The order of the low levels of Ne₂¹⁸⁺ at R = 0.12 bohr

Two electrons move in the continuum around fixed nuclei: Ne(1) and Ne(2) are a distance R apart, where R = 0.12. In atomic units Ĥ = h₁ + h₂ + 1/r₁₂, with h = −∇²/2 − 10/r_Ne(1) − 10/r_Ne(2). Energies omit the nuclear repulsion, 100/0.12 ≈ 833.333. The point group is D∞h, of whose rotations about the z axis only multiples of 45° are used to sort the states. Levels are numbered 1¹Σg⁺, 2¹Σg⁺, … in each sector. How much of their order can be proved?

Bounds are rounded outwards (lower ones down, upper ones up). Gaps come from the printed numbers.

The states of h below −10.3 are counted by the eigenvalues above 1 of its Birman–Schwinger kernel. Expanding that in 1300 Sturmians, with a bound on the rest, shows that eigenvalue number 31 is at most 0.91, so there are only 30: 6×σg + 4×σu + 4×πu + 2×πg + 2×δg + δu + φu. Gaussian orbitals |i⟩ approximate those, and 2×σu + 2×πu + δg + πg + 2×σg more allow for correlation. Bounds on their residuals prove h ≥ Σ eᵢ|i⟩⟨i| − 10.3(1 − P), where P projects on all 42. These are the main ones used below, with their radius about the centre of charge and their e:

orbital | √⟨r²⟩ | e
1σg | 0.124 | −136.233
1σu | 0.233 | −58.862
1πu | 0.296 | −46.540
2σg | 0.395 | −40.829
2σu | 0.61 | −24.438
3σg | 0.55 | −22.659
1πg | 0.56 | −22.410
1δg | 0.57 | −21.844
2πu | 0.70 | −21.198
4σg | 0.82 | −19.369
3σu | 1.1 | −13.382

Without repulsion a configuration has its bare energy, the sum of its e. A state with an electron outside P is only known to lie above −136.233 − 10.3 = −146.533, a ceiling on every bound from these orbitals. Bazley's projection restores part of the repulsion: by Cauchy–Schwarz, 1/r₁₂ is at least the operator that is (Q r₁₂ Q)⁻¹ on a set Q of configurations and 0 elsewhere, so that replacement lowers every level. Here Q holds all 1764 products, and the true Ĥ in the same space gives upper bounds (17 s). Each gap is relative to the level's distance below the one-electron ion at −136.231.

level | leading configuration (uncertified) | its bare energy | lower | upper | gap
1¹Σg⁺ | (1σg)² over 99% | −136.233 − 136.233 = −272.466 | −264.837 | −264.246 | 0.46%
1³Σu⁺ | 1σg 1σu over 99% | −136.233 − 58.862 = −195.095 | −190.733 | −190.652 | 0.15%
1¹Σu⁺ | 1σg 1σu over 99% | −136.233 − 58.862 = −195.095 | −189.208 | −188.764 | 0.85%
1³Πu | 1σg 1πu over 99% | −136.233 − 46.540 = −182.773 | −179.007 | −178.955 | 0.12%
1¹Πu | 1σg 1πu over 99% | −136.233 − 46.540 = −182.773 | −178.392 | −178.195 | 0.47%
1³Σg⁺ | 1σg 2σg over 99% | −136.233 − 40.829 = −177.062 | −174.128 | −174.094 | 0.090%
2¹Σg⁺ | 1σg 2σg over 99% | −136.233 − 40.829 = −177.062 | −173.659 | −173.489 | 0.46%
2³Σu⁺ | 1σg 2σu over 99% | −136.233 − 24.438 = −160.671 | −158.588 | −158.547 | 0.18%
2¹Σu⁺ | 1σg 2σu 99% | −136.233 − 24.438 = −160.671 | −158.345 | −158.215 | 0.59%
2³Σg⁺ | 1σg 3σg over 99% | −136.233 − 22.659 = −158.892 | −156.748 | −156.660 | 0.43%
3¹Σg⁺ | 1σg 3σg over 99% | −136.233 − 22.659 = −158.892 | −156.725 | −156.627 | 0.48%
1³Πg | 1σg 1πg over 99% | −136.233 − 22.410 = −158.643 | −156.529 | −156.452 | 0.38%
1¹Πg | 1σg 1πg over 99% | −136.233 − 22.410 = −158.643 | −156.511 | −156.425 | 0.43%
1³Δg | 1σg 1δg over 99% | −136.233 − 21.844 = −158.077 | −156.034 | −155.969 | 0.33%
1¹Δg | 1σg 1δg over 99% | −136.233 − 21.844 = −158.077 | −156.021 | −155.950 | 0.36%
2³Πu | 1σg 2πu over 99% | −136.233 − 21.198 = −157.431 | −155.581 | −155.553 | 0.14%
2¹Πu | 1σg 2πu 99% | −136.233 − 21.198 = −157.431 | −155.438 | −155.362 | 0.40%
3³Σg⁺ | 1σg 4σg over 99% | −136.233 − 19.369 = −155.602 | −154.047 | −154.009 | 0.21%
4¹Σg⁺ | 1σg 4σg 99% | −136.233 − 19.369 = −155.602 | −153.916 | −153.831 | 0.48%
3³Σu⁺ | 1σg 3σu over 99% | −136.233 − 13.382 = −149.615 | −148.442 | −148.373 | 0.57%
3¹Σu⁺ | 1σg 3σu 99% | −136.233 − 13.382 = −149.615 | −148.359 | −148.234 | 1.0%

The same calculation puts every other level at −147.751 or above, so exactly 7·1 + 4·2 + 6·3 + 4·6 = 57 states lie lower, counting each level's spin and spatial degeneracy. The proved order is 1¹Σg⁺ < 1³Σu⁺ < 1¹Σu⁺ < 1³Πu < 1¹Πu < 1³Σg⁺ < 2¹Σg⁺ < 2³Σu⁺ < 2¹Σu⁺ < {2³Σg⁺, 3¹Σg⁺} < {1³Πg, 1¹Πg} < {1³Δg, 1¹Δg} < 2³Πu < 2¹Πu < 3³Σg⁺ < 4¹Σg⁺ < 3³Σu⁺ < 3¹Σu⁺, with overlapping enclosures in braces.

Separate Temple–Lehmann bounds with correlated Gaussians narrow 1¹Σg⁺ to [−264.2566407, −264.2566100], 1³Σu⁺ to [−190.656525, −190.655854] and 1¹Σu⁺ to [−188.778054, −188.777914].

Where one configuration makes up at least half of both a triplet and a singlet of the same symmetry, the best of these enclosures test Hund's rule. The means are those of the pure configuration in each spin:

configuration | levels | ⟨r₁₂⟩ | ⟨1/r₁₂⟩ | singlet − triplet | lower level
1σg 1σu | 1³Σu⁺, 1¹Σu⁺ | 0.265, 0.214 | 4.48, 6.51 | [1.877800, 1.878611] | triplet
1σg 1πu | 1³Πu, 1¹Πu | 0.308, 0.281 | 3.86, 4.70 | [0.563, 0.812] | triplet
1σg 2σg | 1³Σg⁺, 2¹Σg⁺ | 0.389, 0.382 | 3.00, 3.64 | [0.435, 0.639] | triplet
1σg 2σu | 2³Σu⁺, 2¹Σu⁺ | 0.582, 0.578 | 2.15, 2.49 | [0.202, 0.373] | triplet
1σg 3σg | 2³Σg⁺, 3¹Σg⁺ | 0.524, 0.523 | 2.27, 2.31 | [−0.065, 0.121] | undecided
1σg 1πg | 1³Πg, 1¹Πg | 0.531, 0.531 | 2.23, 2.26 | [−0.059, 0.104] | undecided
1σg 1δg | 1³Δg, 1¹Δg | 0.548, 0.548 | 2.14, 2.17 | [−0.052, 0.084] | undecided
1σg 2πu | 2³Πu, 2¹Πu | 0.670, 0.666 | 1.90, 2.11 | [0.115, 0.219] | triplet
1σg 4σg | 3³Σg⁺, 4¹Σg⁺ | 0.784, 0.783 | 1.60, 1.78 | [0.093, 0.216] | triplet
1σg 3σu | 3³Σu⁺, 3¹Σu⁺ | 1.08, 1.08 | 1.23, 1.35 | [0.014, 0.208] | triplet